Three qubits on a chain with ZZ coupling, and one mode with anisotropic coupling

With Pauli matrices X, Y, Z and an untruncated oscillator a, in units of a's quantum,
H = 0.5(Z₁ + Z₂ + Z₃) − 0.25(Z₁Z₂ + Z₂Z₃) + a†a + [(0.25(X₁ + X₃) − 0.125i(Y₁ + Y₃) − 0.5X₂ + 0.25iY₂)a† + h.c.].
Bound the ground energy E from below, by sums of squares and by constraints on the ground state's moments.

Bounds are rounded outwards (lower ones down, upper ones up). Gaps and percentages come from the printed numbers.

H is real and commutes with Z₁Z₂Z₃(−1)^(a†a) and the relabelling (3 → 1, 1 → 3). A Ritz state with up to 8 quanta gives E ≤ −2.06061058, which is S ≈ 0.0606 below the uncoupled level at −2.000. Dropping the square A†A with A = 0.25(X₁ + X₃) − 0.125i(Y₁ + Y₃) − 0.5X₂ + 0.25iY₂ + a leaves −0.46875 + 0.4375(Z₁ + Z₃) + 0.25Z₂ + 0.25(X₁X₂ − Z₁Z₂ + X₂X₃ − Z₂Z₃) + 0.0625(Y₁Y₂ + Y₂Y₃) − 0.125X₁X₃ − 0.03125Y₁Y₃, so E ≥ −2.1431, a gap of 1.4 S.

Any other squares A†A may be dropped too, if what remains acts on the qubits alone. Letting A combine a, a† and qubit operators of the same symmetry gives −2.0619, closing 98% of that gap. Further terms in A, the best pair first, with the runners-up in brackets:
X₁X₃a and X₁X₃a†: −2.06081, 99.8% closed (in their place, the pair with Z₁Z₂Z₃a would reach about −2.06085 and that with Z₂a −2.06090).

Pruned and rounded, such a certificate is H = R + Σ Qᵢⱼvᵢ†vⱼ, with Q positive semidefinite and given by its lower triangle:
v = (X₁ + X₃, i(Y₁ + Y₃), X₂, iY₂, a, a†),
Q = [0.081; −0.078, 0.082; −0.159, 0.155, 0.322; 0.142, −0.146, −0.286, 0.266; 0.217, −0.168, −0.433, 0.324, 0.963; 0.033, −0.043, −0.067, 0.074, 0, 0.037].
Expanding reproduces H's terms with oscillators, here up to adjoints and relabelling:
X₁a: 0.217 + 0.033 = 0.25
iY₁a: 0.168 − 0.043 = 0.125
X₂a: −0.433 − 0.067 = −0.5
iY₂a: −0.324 + 0.074 = −0.25
a†a: 0.963 + 0.037 = 1
What remains is R = −0.951 + 0.344(Z₁ + Z₃) − 0.072Z₂ + 0.318(X₁X₂ + X₂X₃) + 0.292(Y₁Y₂ + Y₂Y₃) − 0.25(Z₁Z₂ + Z₂Z₃) − 0.162X₁X₃ − 0.164Y₁Y₃, whose lowest eigenvalue gives E ≥ −2.072. This short version closes 86% of the first gap.

Allowing every A that is linear in the oscillator is the same as minimizing ⟨H⟩ over moments of degree 2 with all ⟨A†A⟩ ≥ 0, and gives −2.06061060. An eigenstate also has ⟨[H, O]⟩ = 0.
A ground state has ⟨O†[H, O]⟩ ≥ 0 as well, since O cannot lower its energy. One case limits the fourth moment:
O = a²: ⟨0.5(X₁a†²a + X₃a†²a) − 0.25i(Y₁a†²a + Y₃a†²a) − X₂a†²a + 0.5iY₂a†²a + 2a†²a²⟩ ≤ 0.

With O running over the products whose commutator fits the degree, and ⟨Oᵢ†[H, Oⱼ]⟩ a positive matrix, these constraints leave the bound at −2.06061060, a gap of 3.3e-7 S, both at degree 2 (67 moments, 80 ms) and at degree 4 (161 moments, 1 s). The solver's residuals are bounded with the ground state's ‖aᵏψ‖ ≤ 1.5ᵏ, which follows from taking those powers for O. Maximizing ⟨H⟩ under all the constraints gives E ≤ −2.060574 with no trial state.

With ⟨H⟩ held below the Ritz bound, the squares and commutators of degree 4, with the limits on fourth moments, enclose these moments of the equal mixture of ground states:
moment | optimum with squares of degree 2 (uncertified) | proved
⟨Z₁⟩ | −0.973 | [−0.9729, −0.9728]
⟨Z₂⟩ | −0.948 | [−0.9485, −0.9484]
⟨Z₁Z₂⟩ | 0.934 | [0.9339, 0.9340]
⟨X₁a⟩ | −0.134 | [−0.1340, −0.1339]
⟨iY₁a⟩ | 0.076 | [0.0756, 0.0757]
⟨X₂a⟩ | 0.183 | [0.1832, 0.1833]
⟨iY₂a⟩ | −0.109 | [−0.1089, −0.1088]
⟨a²⟩ | 0.205 | [0.2046, 0.2047]
⟨a†a⟩ | 0.078 | [0.0783, 0.0784]